Klein–Gordon levels of a spinless particle in the Tietz potential, from both sides

In the continuum in two dimensions (ħ = c = 1, unit mass), (E − V)²ψ = (1 − ∇²)ψ with V = −0.2/(r(1 + 0.005r)²). The less singular solution is taken at r = 0. Bound the lowest positive E for |m| = 1, |m| = 2 and |m| = 3. Errors are relative to the binding energy 1 − E.

Bounds are rounded outwards (lower ones down, upper ones up). Errors come from the printed numbers.

In each sector, and for any φ(r), completing a square gives 1 − ∇² ≥ M = 1 + φ′ + (2|m| + 1)φ/r − φ². A solution needs (E − V)² ≥ M somewhere, and V ≤ 0, so E ≥ inf L with L = V + √M. From above, a trial energy E < 1 is at or above the level once ⟨(E − V)²⟩ ≥ 1 + ⟨p²⟩ in some state, so any reduced radial function u gives E ≤ ⟨V⟩ + √(1 + ⟨p²⟩ − ⟨V²⟩ + ⟨V⟩²). From a simple start, and with coefficients from convex optimization, each step adds the term that does best and can be rounded and proved in interval arithmetic, with near ties going to the shorter formula. A few of the others, picked by rank, are compared with it, using unrounded and uncertified optima. The tables give L at a few radii, the lower bound's error, and the time to round and prove it. Errors are measured from the middle of a validated node count's interval.

Take |m| = 1. As V ≥ −0.2/r, N = ½ + √(1 − 0.04) ≈ 1.479796 gives E ≥ N/√(N² + 0.04) ≥ 0.99098 (25%).
1. With φ = 0.1/r + 0.1244, M = 0.19/r² + 0.34832/r + 0.98452464 and L ≥ 0.99221, tightest at r ≈ 6.4 and ∞.
2. Adding r/(50 + r) removes 89% of the error. That gain would be 96% as large with e^(−0.02r) and 48% with r e^(−0.02r). With φ = 0.0203/r + 0.136 − 0.0157r/(50 + r), M = 0.04018791/r² + 0.4024784/r + 0.981504 − 0.06216258/(50 + r) + 0.0042704r/(50 + r) + 0.0157r/(50 + r)² − 0.00024649r²/(50 + r)² and L ≥ 0.99273, tightest at r ≈ 11.
3. Adding r e^(−0.02r) removes 98% of the error. That gain would be 97% as large with e^(−0.05r) and 56% with r/(2 + r). With φ = 0.02021/r + 0.13399 − 0.015r/(50 + r) + 0.0001819r e^(−0.02r), φ′ + 3φ/r = 0.04042/r² + 0.40197/r − 0.015(200 + 3r)/(50 + r)² + 0.000003638(200 − r)e^(−0.02r) and L ≥ 0.9927911, tightest at r ≈ 7.4 and 24.
4. Adding r/(100 + r²) removes 73% of the error. That gain would be 97% as large with e^(−0.2r) and 67% with 1/(0.5 + r). With φ = 0.02021/r + 0.133914 − 0.0141r/(50 + r) + 0.0001641r e^(−0.02r) + 0.0013r/(100 + r²), φ′ + 3φ/r = 0.04042/r² + 0.401742/r − 0.0141(200 + 3r)/(50 + r)² + 0.000003282(200 − r)e^(−0.02r) + 0.0026(200 + r²)/(100 + r²)² and L ≥ 0.99279182, tightest at r ≈ 9.5 and 23.
A node count gives 0.992792083 < E < 0.992792084.
step | L(3) | L(7.5) | L(14) | L(22) | L(40) | error | time
1 | 0.99441 | 0.99225 | 0.99270 | 0.99300 | 0.99320 | 8.1% | 50 ms
2 | 0.993218 | 0.992767 | 0.992740 | 0.992805 | 0.992935 | 0.86% | 0.1 s
3 | 0.99280055 | 0.99279116 | 0.99279187 | 0.99279118 | 0.99279923 | 0.014% | 0.3 s
4 | 0.99279193 | 0.99279190 | 0.99279197 | 0.99279185 | 0.99279762 | 0.0037% | 0.5 s
u = r^(3/2) e^(−0.13r) has ⟨p²⟩ = 0.0169, ⟨V⟩ ≈ −0.0155382 and ⟨V²⟩ ≈ 0.0003900, so the root is about 1.0083409 and E ≤ 0.992803 (0.15%). u = r^1.47 e^(−0.132r) has ⟨p²⟩ ≈ 0.018146181, ⟨V⟩ ≈ −0.016158520 and ⟨V²⟩ ≈ 0.000425664, so the root is about 1.008950749 and E ≤ 0.99279223 (0.0020%). The Schrödinger level, near 0.992910 with its rest mass, is too high by about 1.6%.

Take |m| = 2. As V ≥ −0.2/r, N = ½ + √(4 − 0.04) ≈ 2.48997 gives E ≥ N/√(N² + 0.04) ≥ 0.99678 (94%).
1. With φ = 0.5/r + 0.061, M = 1.75/r² + 0.244/r + 0.996279 and L ≥ 0.99808, tightest at r ≈ 24.
2. Adding r/(100 + r) removes 93% of the error. That gain would be 93% as large with r/(2500 + r²). With φ = 0.0101/r + 0.082 − 0.0242r/(100 + r), M = 0.04029799/r² + 0.4083436/r + 0.993276 − 0.14471116/(100 + r) + 0.0039688r/(100 + r) + 0.0242r/(100 + r)² − 0.00058564r²/(100 + r)² and L ≥ 0.998326, tightest at r ≈ 31 and ∞.
3. Adding e^(−0.02r) removes 97% of the error. That gain would be 99% as large with r e^(−0.01r). With φ = 0.01003/r + 0.09 − 0.03635r/(100 + r) − 0.009785e^(−0.02r), φ′ + 5φ/r = 0.04012/r² + 0.45/r − 0.18175(120 + r)/(100 + r)² + 0.0001957(r − 250)e^(−0.02r)/r and L ≥ 0.99834305, tightest at r ≈ 22 and 53.
A node count gives 0.998343533 < E < 0.998343534.
step | L(10) | L(23) | L(38) | L(57) | L(90) | error | time
1 | 1.00077 | 0.99809 | 0.99824 | 0.99842 | 0.99855 | 16% | 40 ms
2 | 0.998508 | 0.998335 | 0.998330 | 0.998350 | 0.998376 | 1.1% | 0.1 s
3 | 0.99834997 | 0.99834308 | 0.99834330 | 0.99834310 | 0.99834786 | 0.029% | 0.2 s
u = r^(5/2) e^(−0.076r) has ⟨p²⟩ = 0.005776, ⟨V⟩ ≈ −0.00453468 and ⟨V²⟩ ≈ 0.00002907, so the root is about 1.00287960 and E ≤ 0.9983450 (0.089%). u = r^2.41 e^(−0.0729r) has ⟨p²⟩ ≈ 0.005720689, ⟨V⟩ ≈ −0.004508020 and ⟨V²⟩ ≈ 0.000029139, so the root is about 1.002851870 and E ≤ 0.99834385 (0.019%).

Take |m| = 3. As V ≥ −0.2/r, N = ½ + √(9 − 0.04) ≈ 3.49333 gives E ≥ N/√(N² + 0.04) ≥ 0.99836 (345%).
1. With φ = 1.3/r + 0.0307, M = 6.11/r² + 0.13508/r + 0.99905751 and L ≥ 0.999527, tightest at r ≈ 57 and ∞.
2. Adding r/(200 + r) removes 99.6% of the error. That gain would be 96% as large with e^(−0.005r). With φ = 0.023/r + 0.0563 − 0.03338r/(200 + r), M = 0.137471/r² + 0.3915102/r + 0.99683031 − 0.26550452/(200 + r) + 0.003758588r/(200 + r) + 0.03338r/(200 + r)² − 0.0011142244r²/(200 + r)² and L ≥ 0.99963111, tightest at r ≈ 42 and 100.
3. Adding r/√(10000 + r²) removes 92% of the error. That gain would be 99.7% as large with r e^(−0.01r). With φ = 0.01/r + 0.056806 − 0.0308r/(200 + r) − 0.0017365r/√(10000 + r²), φ′ + 7φ/r = 0.06/r² + 0.397642/r − 0.0308(1600 + 7r)/(200 + r)² − 0.0017365(80000 + 7r²)/(10000 + r²)^(3/2) and L ≥ 0.999631465, tightest at r ≈ 66 and 130.
A node count gives 0.9996314940 < E < 0.9996314941.
step | L(30) | L(54) | L(83) | L(120) | L(200) | error | time
1 | 1.000120 | 0.999529 | 0.999582 | 0.999653 | 0.999693 | 28% | 70 ms
2 | 0.99963275 | 0.99963134 | 0.99963126 | 0.99963124 | 0.99963499 | 0.10% | 0.1 s
3 | 0.999631476 | 0.999631481 | 0.999631479 | 0.999631469 | 0.999632023 | 0.0079% | 0.3 s
u = r^(7/2) e^(−0.047r) has ⟨p²⟩ = 0.002209, ⟨V⟩ ≈ −0.00146887 and ⟨V²⟩ ≈ 0.00000303, so the root is about 1.00110345 and E ≤ 0.9996346 (0.84%). u = r^3.1 e^(−0.0415r) has ⟨p²⟩ ≈ 0.002200890, ⟨V⟩ ≈ −0.001467296 and ⟨V²⟩ ≈ 0.000003168, so the root is about 1.001099333 and E ≤ 0.99963204 (0.15%).

Without the node counts, the best bounds above put the steps from one of these levels to the next between 0.0055508 and 0.0055521, and between 0.0012876 and 0.0012890.